Seven quantum particles joined as a network of 15 bonds: bounds from springs

Seven distinguishable particles of mass 1 move in the two-dimensional continuum at zero total momentum. They are bonded along 15, 16, 17, 24, 25, 26, 27, 34, 35, 36, 37, 46, 47, 56, 57, and H = Σpᵢ²/2mᵢ + Σ_bonds v(r), with ħ = 1. Bound the ground-state energy E for v = −1/r and v = r.

Bounds are rounded outwards (lower ones down, upper ones up), and the constants in their formulas in the safe direction. Percentages come from the printed numbers.

If the kinetic energy is at least Σap², with each p conjugate to its bond, then E is at least the sum of the lowest levels e(a) of ap² + v. The naive split divides each particle's 1/2m equally among its bonds. Any springs kr²/2 on the bonds give a split that wastes nothing: if their ground state has ⟨r²⟩ = D on a bond, then a = kD²/2 and p = Σₗ⟨rₗ·r⟩pₗ/⟨r²⟩ (optimized Hall–Post). In the tables D, a and e are rounded down in turn, and sums count each bond of a row. For k = 1 the normal modes' z = ω² solve (z − 4)(z − 5)(z − 7)(z³ − 14z² + 62z − 86) = 0, and are 2.83, 4, 4.69, 5, 6.48, 7, so Σω = ΣD ≈ 13.28.
bonds | naive a | D | a
15 | 1/6 + 1/10 = 4/15 | 0.927356 | 0.429994
16, 17 | 1/6 + 1/10 = 4/15 | 0.942158 | 0.443830
24, 34 | 1/8 + 1/8 = 1/4 | 0.907509 | 0.411786
25, 35 | 1/8 + 1/10 = 9/40 | 0.876471 | 0.384100
26, 27, 36, 37 | 1/8 + 1/10 = 9/40 | 0.873282 | 0.381310
46, 47 | 1/8 + 1/10 = 9/40 | 0.875138 | 0.382933
56, 57 | 1/10 + 1/10 = 1/5 | 0.826108 | 0.341227

For v = −1/r, scaling gives e(a) = −1/a. The best springs obey k ∝ 1/D^(3/2), solved by iteration (0.07 s) and rounded.
bond | naive e | e at k = 1 | tuned k | D | a | e
15 | −3.750 | −2.326 | 0.76 | 1.0402 | 0.4111 | −2.433
16 (×2) | −3.750 | −2.254 | 0.73 | 1.0652 | 0.4141 | −2.415
24 (×2) | −4.000 | −2.429 | 0.83 | 0.9759 | 0.3952 | −2.531
25 (×2) | −4.445 | −2.604 | 0.91 | 0.9210 | 0.3859 | −2.592
26 (×4) | −4.445 | −2.623 | 0.9 | 0.9259 | 0.3857 | −2.593
46 (×2) | −4.445 | −2.612 | 0.89 | 0.9350 | 0.3890 | −2.571
56 (×2) | −5.000 | −2.931 | 1 | 0.8639 | 0.3731 | −2.681
Summing over bonds gives E ≥ −64.810 (naive), −38.478 (k = 1) and −38.385 (tuned k). Parabolas α + 2.41 kr²/2 that touch v lie above it, so envelope theory gives Σα + Σω ≤ −28.792 + 12.368 × √2.41, and E ≤ −9.591. A Gaussian with variances sD has ⟨H⟩ ≤ 3.0920/s − 19.305/√s, so E ≤ −30.132 at s = 0.103. Write it as exp(−ρ²/4s). Any function of this hyperradius ρ sees at most −1.0307∇² − 62.590/ρ in 12 dimensions, the operator that reproduces those terms, so E ≤ −31.411.
Thus −38.385 ≤ E ≤ −31.411. Relative to the best upper bound, the three splits fall short by 106%, 22% and 22%, and the envelope misses by 69%. Tuning the springs closes 1% of the gap left at k = 1.

For v = r, scaling gives e(a) ≥ 1.73721 a^(1/3). The best springs obey k ∝ 1/√D, solved by iteration (0.06 s) and rounded.
bond | naive e | e at k = 1 | tuned k | D | a | e
15 | 1.118 | 1.31121 | 0.94 | 0.952242 | 0.426179 | 1.30732
16 (×2) | 1.118 | 1.32512 | 0.93 | 0.969601 | 0.437158 | 1.31845
24 (×2) | 1.094 | 1.29243 | 0.95 | 0.926078 | 0.407369 | 1.28779
25 (×2) | 1.056 | 1.26279 | 0.97 | 0.889380 | 0.383633 | 1.26228
26 (×4) | 1.056 | 1.25973 | 0.97 | 0.887766 | 0.382242 | 1.26075
46 (×2) | 1.056 | 1.26151 | 0.97 | 0.890792 | 0.384852 | 1.26362
56 (×2) | 1.015 | 1.21394 | 1 | 0.836176 | 0.349595 | 1.22379
Summing over bonds gives E ≥ 16.020 (naive), 19.06171 (k = 1) and 19.06218 (tuned k). Parabolas α + 1.13 kr²/2 that touch v lie above it, so envelope theory gives Σα + Σω ≤ 6.889 + 13.029 × √1.13, and E ≤ 20.740. A Gaussian with variances sD has ⟨H⟩ ≤ 3.2572/s + 17.849 √s, so E ≤ 19.134 at s = 0.511. Functions of its hyperradius see at most −1.0858∇² + 5.2610 ρ in 12 dimensions, so E ≤ 19.117.
Thus 19.06218 ≤ E ≤ 19.117. Relative to the best upper bound, the three splits fall short by 16%, 0.29% and 0.29%, and the envelope misses by 8.5%. Tuning the springs closes under 1% of the gap left at k = 1.